One electron on the bare nuclei of C₃H₆O₂ (SMILES CCC(=O)O)

The 11 nuclei of C₃H₆O₂ are fixed by this idealized Z-matrix, in bohr and degrees:
C1
C2 C1 2.85
C3 C2 2.85 C1 112
O4 C3 2.3 C2 128 C1 0
O5 C3 2.55 C2 112 C1 180
H6 C1 2.05 C2 111 C3 60
H7 C1 2.05 C2 110 C3 180
H8 C1 2.05 C2 111 C3 −60
H9 C2 2.05 C1 109 H6 −60
H10 C2 2.05 C1 109 H6 180
H11 O5 1.85 C3 104 C2 180
One nonrelativistic electron in ℝ³ has H = −½Δ − Σ Zᵢ/rᵢ in atomic units. We enclose the deepest levels of this ion, C₃H₆O₂³⁹⁺.

Bounds are rounded outwards (lower ones down, upper ones up). Percentages come from the printed numbers.

Near a nucleus Z, the other 10 attract by Φ + U₁ + U₂ + …, where the multipole Uₗ has the angular mean square (Mₗrˡ)²/(2l+1), so M₁ is the field. Its 1s level should be near e = −Z²/2 − Φ. Distances are shown rounded, but all sums use them unrounded.
C1: Φ = 6/2.85 + 6/4.73 + 8/5.40 + 8/6.99 + 3×1/2.05 + 2×1/4.02 + 1/8.22 ≈ 8.085, so e ≈ −26.085. The fields, 0.74 from C2, 0.27 from O4, 0.27 from C3, 0.24 from H6 and 6 more, combine to M₁ = 1.20; M₂ = 0.236 and M₃ = 0.195.
C2: Φ = 2×6/2.85 + 8/4.64 + 8/4.48 + 2×1/4.06 + 1/4.04 + 2×1/2.05 + 1/6.02 ≈ 9.604, so e ≈ −27.604. The fields, 0.74 from C1, 0.74 from C3, 0.40 from O5, 0.37 from O4 and 6 more, combine to M₁ = 1.10; M₂ = 0.297 and M₃ = 0.235.
C3: Φ = 6/4.73 + 6/2.85 + 8/2.3 + 8/2.55 + 2×1/5.22 + 1/6.50 + 2×1/4.003 + 1/3.49 ≈ 11.314, so e ≈ −29.314. The fields, 1.5 from O4, 1.2 from O5, 0.74 from C2, 0.27 from C1 and 6 more, combine to M₁ = 0.367; M₂ = 0.797 and M₃ = 0.455.
O4: Φ = 6/5.40 + 6/4.64 + 6/2.3 + 8/4.20 + 2×1/5.34 + 1/7.42 + 2×1/5.90 + 1/4.15 ≈ 8.008, so e ≈ −40.008. The fields, 1.1 from C3, 0.45 from O5, 0.28 from C2, 0.21 from C1 and 6 more, combine to M₁ = 1.98; M₂ = 0.596 and M₃ = 0.223.
O5: Φ = 6/6.99 + 6/4.48 + 6/2.55 + 8/4.20 + 2×1/7.58 + 1/8.50 + 2×1/4.96 + 1/1.85 ≈ 7.780, so e ≈ −39.780. The fields, 0.92 from C3, 0.45 from O4, 0.30 from C2, 0.29 from H11 and 6 more, combine to M₁ = 1.71; M₂ = 0.461 and M₃ = 0.195.

Cutting space into disjoint balls and their exterior, with Neumann conditions, lowers every level. For a nucleus alone in a ball of radius d, the slopes of hydrogen's regular s and p solutions at Zd give floors, in units of Z²: O (d = 0.9) has its first two levels above −0.501×64 and −0.167×64; C (d = 0.8) has its first two levels above −0.509×36 and −0.193×36; H (d = 0.6) has no level under −2.557. In C3's ball the others attract by at most Σ Z/(distance − 0.8) ≈ 6/3.93 + 6/2.05 + 8/1.5 + 8/1.75 + 2×1/4.42 + 1/5.70 + 2×1/3.20 + 1/2.69, which rounds up to 16.0. The exterior's potential is harmonic, so it is lowest on some ball's surface. For each ball, here are that attraction, the floors under its first two levels, and the floor under the potential on its surface.
ball | others | first | second | surface
C1 | 10.7 | −29.1 | −17.7 | −18.2
C2 | 12.9 | −31.3 | −19.9 | −20.4
C3 | 16.0 | −34.4 | −23.0 | −23.5
O4 | 11.0 | −43.1 | −21.7 | −19.9
O5 | 10.7 | −42.8 | −21.4 | −19.6
H11 (the worst H) | 13.4 | −16.0 | – | −15.1
So at most 5 levels lie under ρ = −23.5, set by C3's surface, and the ground energy is at least −43.1, against −800 for the united atom.

With that count, Temple's lower bound lies about σ²/(−23.5 − e) under the energy of a trial function with variance σ². A plain 1s has σ² ≈ M₁²/Z² + 9M₂²/2Z⁴ + 45M₃²/Z⁶. The factor 1 + Σ Uₗ(1/(lZ²) + r/((l+1)Z)), over l ≤ L, cancels those multipoles and gains about 9M₁²/4Z⁴ + 15M₂²/2Z⁶ + 525M₃²/8Z⁸.
C1: σ² ≈ 1.20²/36 + 0.236²/288 + 0.195²/1037 ≈ 0.040, and with every remainder bounded it is at most 0.041, costing 0.041/2.59 = 0.016. Polarizing gains 0.0025 + 9.0×10⁻⁶ + 1.5×10⁻⁶, and leaves σ² ≤ 0.00046, 0.00012, 7.2×10⁻⁵ for L = 1, 2, 3.
C2: σ² ≈ 1.10²/36 + 0.297²/288 + 0.235²/1037 ≈ 0.034, and with every remainder bounded it is at most 0.034, costing 0.034/4.10 = 0.0083. Polarizing gains 0.0021 + 1.4×10⁻⁵ + 2.2×10⁻⁶, and leaves σ² ≤ 0.00048, 0.00012, 5.0×10⁻⁵ for L = 1, 2, 3.
C3: σ² ≈ 0.367²/36 + 0.797²/288 + 0.455²/1037 ≈ 0.0061, and with every remainder bounded it is at most 0.0064, costing 0.0064/5.81 = 0.0011. Polarizing gains 0.00023 + 0.00010 + 8.1×10⁻⁶, and leaves σ² ≤ 0.0026, 0.00029, 3.4×10⁻⁵ for L = 1, 2, 3.
O4: σ² ≈ 1.98²/64 + 0.596²/910 + 0.223²/5825 ≈ 0.062, and with every remainder bounded it is at most 0.062, costing 0.062/16.5 = 0.0038. Polarizing gains 0.0022 + 1.0×10⁻⁵ + 1.9×10⁻⁷, and leaves σ² ≤ 0.00059, 5.1×10⁻⁵, 3.8×10⁻⁵ for L = 1, 2, 3.
O5: σ² ≈ 1.71²/64 + 0.461²/910 + 0.195²/5825 ≈ 0.046, and with every remainder bounded it is at most 0.047, costing 0.047/16.3 = 0.0029. Polarizing gains 0.0016 + 6.1×10⁻⁶ + 1.5×10⁻⁷, and leaves σ² ≤ 0.00034, 3.1×10⁻⁵, 2.2×10⁻⁵ for L = 1, 2, 3.

Lehmann's method treats the 5 functions together: if (H−λ)(H−ρ) is negative on the span of m of them, m levels lie between λ and ρ. Terms between sites are bounded by Cauchy–Schwarz. This and Ritz's upper bounds take 0.6 s of interval arithmetic. The table has each level's enclosure without polarization, its widths before rounding as L grows, and the best enclosure.
level | near | L=0 | widths at L=1, 2, 3 | best | width/Φ
1 | O4 | [−40.0115, −40.0076] | 4×10⁻⁵, 3×10⁻⁶, 2×10⁻⁶ | [−40.009831, −40.009828] | 4×10⁻⁵%
2 | O5 | [−39.7833, −39.7803] | 2×10⁻⁵, 2×10⁻⁶, 1×10⁻⁶ | [−39.782004, −39.782002] | 3×10⁻⁵%
3 | C3 | [−29.3147, −29.3135] | 0.0004, 5×10⁻⁵, 7×10⁻⁶ | [−29.313887, −29.313879] | 7×10⁻⁵%
4 | C2 | [−27.6121, −27.6037] | 0.0001, 3×10⁻⁵, 1×10⁻⁵ | [−27.60584, −27.60581] | 0.0003%
5 | C1 | [−26.101, −26.085] | 0.0002, 4×10⁻⁵, 3×10⁻⁵ | [−26.08775, −26.08771] | 0.0005%

The O levels spread over at least 0.227, from O4 up to O5. The C levels spread over at least 3.22, from C3 up to C1. To more digits C1's e is in [−26.0851957, −26.0851956], so level 5 lies between 0.00251 and 0.00256 below it. The balls' −43.1 was 7.7% too low.